Two-electron density-matrix bounds for NSN⁻, (11e, 9o)

The model geometry is C2v, with these bond lengths in Å: each N–S 1.52. Angle: N1–S–N2 139°. H is the Coulomb Hamiltonian of 11 electrons in the 9 natural orbitals of a ²A₁ CASSCF/cc-pVTZ solution, with 10 inner orbitals (6 a₁, 1 b₁, 3 b₂) kept full. This finite model is defined by its integrals in double precision, and its lower bounds say nothing about the continuum.

Orbitals (C2v labels; main atomic weights):
1 (a₁): in-plane π(N–S); S 3p 46%, N 2p 46%
2 (b₁): π(N–S); S 3p 65%, N 2p 35%
3 (b₂): σ(N–S); N 2p 71%, S 3p 25%
4 (b₂): nonbonding; N 2p 89%
5 (a₂): nonbonding π; N 2p 95%
6 (a₁): σ*(N–S); N 2p 76%, S 3s 11%
7 (b₁): π*(N–S); N 2p 65%, S 3p 35%
8 (a₁): σ*(N–S); N 2p 44%, S 3p 29%
9 (b₂): σ*(N–S); S 3p 46%, N 2p 27%, non-valence 15%

The determinant Φ with occupations |222221000⟩ and unpaired spins up lies at −506.2985 hartree. E is H's lowest doublet eigenvalue, in millihartree (mEh) from there, and −E will be called the correlation energy. How closely does each positivity condition bound E, and what does it forbid?

Energy bounds are rounded outwards (lower ones down, upper ones up). The gaps and percentages that follow come from the printed numbers, and are rounded down where marked ≥.

⟨H⟩ is linear in the one- and two-electron density matrices (the moments), so its minimum under conditions that every state obeys is a lower bound, here certified in interval arithmetic. The minimizing moments are called the optimum. With annihilators a, occupations n = a†a and their total N, ⟨B†B⟩ ≥ 0 for any linear combination B of monomials aa (D), a†a† (Q) or a†a (G). For aaa (T1) or a†aa (T2), the three-electron terms cancel in ⟨B†B + BB†⟩ ≥ 0. With S_z = S = 1/2, the sum rules are ⟨X(N↑ − 6)⟩ = ⟨X(N↓ − 5)⟩ = ⟨XS₊⟩ = 0 for X = 1 or a†a. They fix 15 ↑↑, 30 ↑↓ and 10 ↓↓ electron pairs, and 3, 12 and 6 hole pairs. The 1,271 distinct moments fill blocks of these sizes.
operators | A₁ | A₂ | B₁ | B₂
D, Q, ΔS_z = 0 | 23 | 18 | 18 | 22
D, Q, ΔS_z = ±1 | 7 | 9 | 9 | 11
G, ΔS_z = 0 | 46 | 36 | 36 | 44
G, ΔS_z = ±1 | 23 | 18 | 18 | 22
T1, ΔS_z = ±1/2 | 81 | 83 | 79 | 81
T1, ΔS_z = ±3/2 | 19 | 25 | 21 | 19
T2, ΔS_z = ±1/2 | 270 | 258 | 255 | 270
T2, ΔS_z = ±3/2 | 81 | 83 | 79 | 81

H couples Φ by V = 146 mEh to a function with occupations |222112100⟩ that lies Δ = 478 above it, so those two alone reach about Δ/2 − √(V² + Δ²/4) = −41. Full CI (1,524 ²A₁ functions) gives a state Ψ with the leading weights |222221000⟩ 0.873, |222112100⟩ 0.025, |222201200⟩ 0.023, |222111110⟩ 0.0084, |221211110⟩ 0.0070, |222121001⟩ 0.0052 and occupations 1.985, 1.980, 1.964, 1.923, 1.892, 1.037, 0.128, 0.063, 0.029. Ψ proves E ≤ −166.729 and is numerically exact, so a lower bound's gap to that is its own slack. Among cheaper upper bounds, CISD (107 functions) gives −144, CISDT (453 functions) gives −157.5 and CISDTQ (1,008 functions) gives −165.60, with excitations counted by orbital occupations.

In the ladder, Pauli caps each spin orbital at one electron. An eigenvalue is the least value of a condition's mean square over B with coefficients of norm 1, and the last column has those below −10⁻⁵ of the next two conditions, at each optimum.
conditions | E ≥ | gap | gap over −E | seconds | eigenvalues
D | −9384 | 9217.271 | 5528% | 0.9 | Q −4.5, G −25
D+Pauli | −8304 | 8137.271 | 4881% | 1.1 | Q −1.0, G −8.6
DQ | −1282 | 1115.271 | 669% | 0.7 | G −1.7, T1 −0.44
DG | −203.5 | 36.771 | 22% | 1.3 | Q −0.073, T1 −0.066
DQG | −187.2 | 20.471 | 12% | 1.2 | T1 −0.012, T2 −0.019
DQG+T1 | −180.93 | 14.201 | 8.5% | 2.9 | T2 −0.0095
DQG+T2 | −168.025 | 1.296 | 0.78% | 23 | T1 −0.00035
DQG+T1+T2 | −168.019 | 1.290 | 0.77% | 25 | –

D alone lets orbital 3 [σ(N–S)] hold 4.41 electrons, and Pauli closes 12% of the D gap.

The D+Pauli optimum violates Q, for example on orbitals 5 [nonbonding π] and 6 [σ*(N–S)]. For B = a†₅↑a†₆↑, B†B = (1−n₅↑)(1−n₆↑) = 1 − n₅↑ − n₆↑ + n₅↑n₆↑ has the mean 0.003 in Ψ, but −0.999 in that optimum. In all, Q closes 86% of the D+Pauli gap. Imposing this inequality alone gains next to nothing. All of Q on these 2 orbitals gives E ≥ −8273, or 0.4% of the gain from Q.

The DQ optimum violates G, for example on orbitals 2 [π(N–S)], 7 [π*(N–S)] and 8 [σ*(N–S)]. Take B₁ = a†₂↓a₈↓ and B₂ = a†₇↓a₈↓.
rounded mean of | Ψ | DQ
B₁†B₁ = (1−n₂↓)n₈↓ = n₈↓ − n₂↓n₈↓ | 0.002 | 0.053
B₂†B₂ = (1−n₇↓)n₈↓ = n₈↓ − n₇↓n₈↓ | 0.022 | −0.044
B₁†B₂ = −n₈↓a†₇↓a₂↓ | 0.002 | −0.155
The last column's −0.044 for B₂ is already impossible, and the cross term makes it worse. For B = B₁ + B₂, ⟨B†B⟩ = 0.053 − 0.044 − 2×0.155 = −0.301, against 0.028 in Ψ. In all, G closes 98% of the DQ gap. Imposing this 2×2 block alone gives E ≥ −1280, or 0.2% of the gain from G. All of G on these 3 orbitals gives E ≥ −1278, or 0.4% of that gain.

The DG optimum violates Q, for example on orbitals 2 [π(N–S)], 5 [nonbonding π] and 7 [π*(N–S)]. Take B₁ = a†₇↑a†₇↓, B₂ = a†₅↑a†₅↓ and B₃ = a†₂↑a†₂↓.
rounded mean of | Ψ | DG
B₁†B₁ = (1−n₇↑)(1−n₇↓) = 1 − n₇↑ − n₇↓ + n₇↑n₇↓ | 0.907 | 0.896
B₂†B₂ = (1−n₅↑)(1−n₅↓) = 1 − n₅↑ − n₅↓ + n₅↑n₅↓ | 0.028 | 0.031
B₃†B₃ = (1−n₂↑)(1−n₂↓) = 1 − n₂↑ − n₂↓ + n₂↑n₂↓ | 0.004 | 0.010
B₁†B₂ = a₇↓a₇↑a†₅↑a†₅↓ = a†₅↑a†₅↓a₇↓a₇↑ | −0.153 | −0.188
B₁†B₃ = a₇↓a₇↑a†₂↑a†₂↓ = a†₂↑a†₂↓a₇↓a₇↑ | −0.058 | −0.128
B₂†B₃ = a₅↓a₅↑a†₂↑a†₂↓ = a†₂↑a†₂↓a₅↓a₅↑ | 0.010 | −0.004
For B = B₁ + 2B₂ + 2B₃, the last column gives ⟨B†B⟩ = 0.896 + 4×0.031 + 4×0.010 − 4×0.188 − 4×0.128 − 8×0.004 = −0.236, against 0.271 in Ψ. In all, Q closes 44% of the DG gap. Imposing this 3×3 block alone gives E ≥ −202.6, or 5.5% of the gain from Q. All of Q on these 3 orbitals gives E ≥ −201.7, or 11% of that gain.

The DQG optimum violates T1, for example on orbitals 2 [π(N–S)], 5 [nonbonding π] and 7 [π*(N–S)]. For B = a₇↓a₅↓a₂↓ (braces are anticommutators), {B†, B} = n₂↓n₅↓n₇↓ + (1−n₂↓)(1−n₅↓)(1−n₇↓) = 1 − n₂↓ − n₅↓ − n₇↓ + n₂↓n₅↓ + n₂↓n₇↓ + n₅↓n₇↓ has the mean 0.001 in Ψ, but −0.008 in that optimum. In all, T1 closes 31% of the DQG gap. Imposing this inequality alone gives E ≥ −186.9, or 4.8% of the gain from T1. All of T1 on these 3 orbitals gives E ≥ −186.8, or 6.4% of that gain.

The DQG optimum violates T2, for example on orbitals 5 [nonbonding π], 7 [π*(N–S)] and 9 [σ*(N–S)]. For B = a†₉↑a₇↓a₅↓, {B†, B} = n₅↓n₇↓(1−n₉↑) + (1−n₅↓)(1−n₇↓)n₉↑ = n₉↑ + n₅↓n₇↓ − n₅↓n₉↑ − n₇↓n₉↑ has the mean 0.009 in Ψ, but −0.004 in that optimum. In all, T2 closes 94% of the DQG gap. Imposing this inequality alone gains next to nothing. All of T2 on these 3 orbitals gains next to nothing.

The DQG+T1 optimum violates T2, for example on orbitals 3 [σ(N–S)], 4 [nonbonding], 5 [nonbonding π], 7 [π*(N–S)] and 8 [σ*(N–S)]. Take B₁ = a†₃↓a₈↑a₅↑, B₂ = a†₄↓a₈↑a₅↑ and B₃ = a†₈↓a₈↑a₇↑.
rounded mean of | Ψ | DQG+T1
{B₁†, B₁} = (1−n₃↓)n₅↑n₈↑ + n₃↓(1−n₅↑)(1−n₈↑) = n₃↓ − n₃↓n₅↑ − n₃↓n₈↑ + n₅↑n₈↑ | 0.0496 | 0.0614
{B₂†, B₂} = (1−n₄↓)n₅↑n₈↑ + n₄↓(1−n₅↑)(1−n₈↑) | 0.0411 | 0.0508
{B₃†, B₃} = n₇↑n₈↑(1−n₈↓) + (1−n₇↑)(1−n₈↑)n₈↓ | 0.0144 | 0.0049
{B₁†, B₂} = −[n₅↑n₈↑ − (1−n₅↑)(1−n₈↑)]a†₄↓a₃↓ = (1 − n₅↑ − n₈↑)a†₄↓a₃↓ | 0.0034 | 0.0048
{B₁†, B₃} = [n₈↑ + (1−n₈↑)]a†₅↑a†₈↓a₇↑a₃↓ = a†₅↑a†₈↓a₇↑a₃↓ | −0.0169 | −0.0190
{B₂†, B₃} = [n₈↑ + (1−n₈↑)]a†₅↑a†₈↓a₇↑a₄↓ = a†₅↑a†₈↓a₇↑a₄↓ | −0.0126 | −0.0131
For B = B₁ + B₂ + 3B₃, the last column gives ⟨B†B + BB†⟩ = 0.0614 + 0.0508 + 9×0.0049 + 2×0.0048 − 6×0.0190 − 6×0.0131 = −0.0267, against 0.0501 in Ψ. In all, T2 closes 91% of the DQG+T1 gap. Imposing this 3×3 block alone gives E ≥ −180.86, or 0.5% of the gain from T2. All of T2 on these 5 orbitals gives E ≥ −180.66, or 2.1% of that gain.

The optima's moments, here and above, are uncertified. In this selection, n with no arrow counts both spins, and S is an orbital's spin.
rounded mean of | Ψ | DQG+T1+T2 | DQG+T1 | DQG | DQ
n₁ | 1.985 | 1.984 | 1.978 | 1.976 | 1.759
n₂ | 1.980 | 1.979 | 1.969 | 1.965 | 1.763
n₃ | 1.964 | 1.963 | 1.961 | 1.959 | 1.541
n₄ | 1.923 | 1.920 | 1.901 | 1.896 | 1.355
n₅ | 1.892 | 1.889 | 1.865 | 1.849 | 1.201
n₆ | 1.037 | 1.040 | 1.071 | 1.092 | 1.166
n₇ | 0.128 | 0.131 | 0.152 | 0.155 | 0.929
n₈ | 0.063 | 0.065 | 0.071 | 0.071 | 0.785
n₉ | 0.029 | 0.029 | 0.033 | 0.036 | 0.502
a†₇↑a†₇↓a₅↓a₅↑ | −0.153 | −0.156 | −0.174 | −0.176 | −0.231
a†₇↑a†₇↓a₂↓a₂↑ | −0.058 | −0.058 | −0.078 | −0.077 | −0.004
a†₈↑a†₈↓a₁↓a₁↑ | −0.054 | −0.055 | −0.076 | −0.081 | −0.008
S₅·S₇ | −0.033 | −0.032 | −0.031 | −0.028 | 0.037
S₃·S₈ | −0.011 | −0.010 | −0.010 | −0.010 | 0.000

So −168.019 ≤ E ≤ −166.729. CISD provably holds at least 144/187.2 ≥ 76.9% of the correlation energy by DQG, and 144/168.019 ≥ 85.7% by DQG+T1+T2.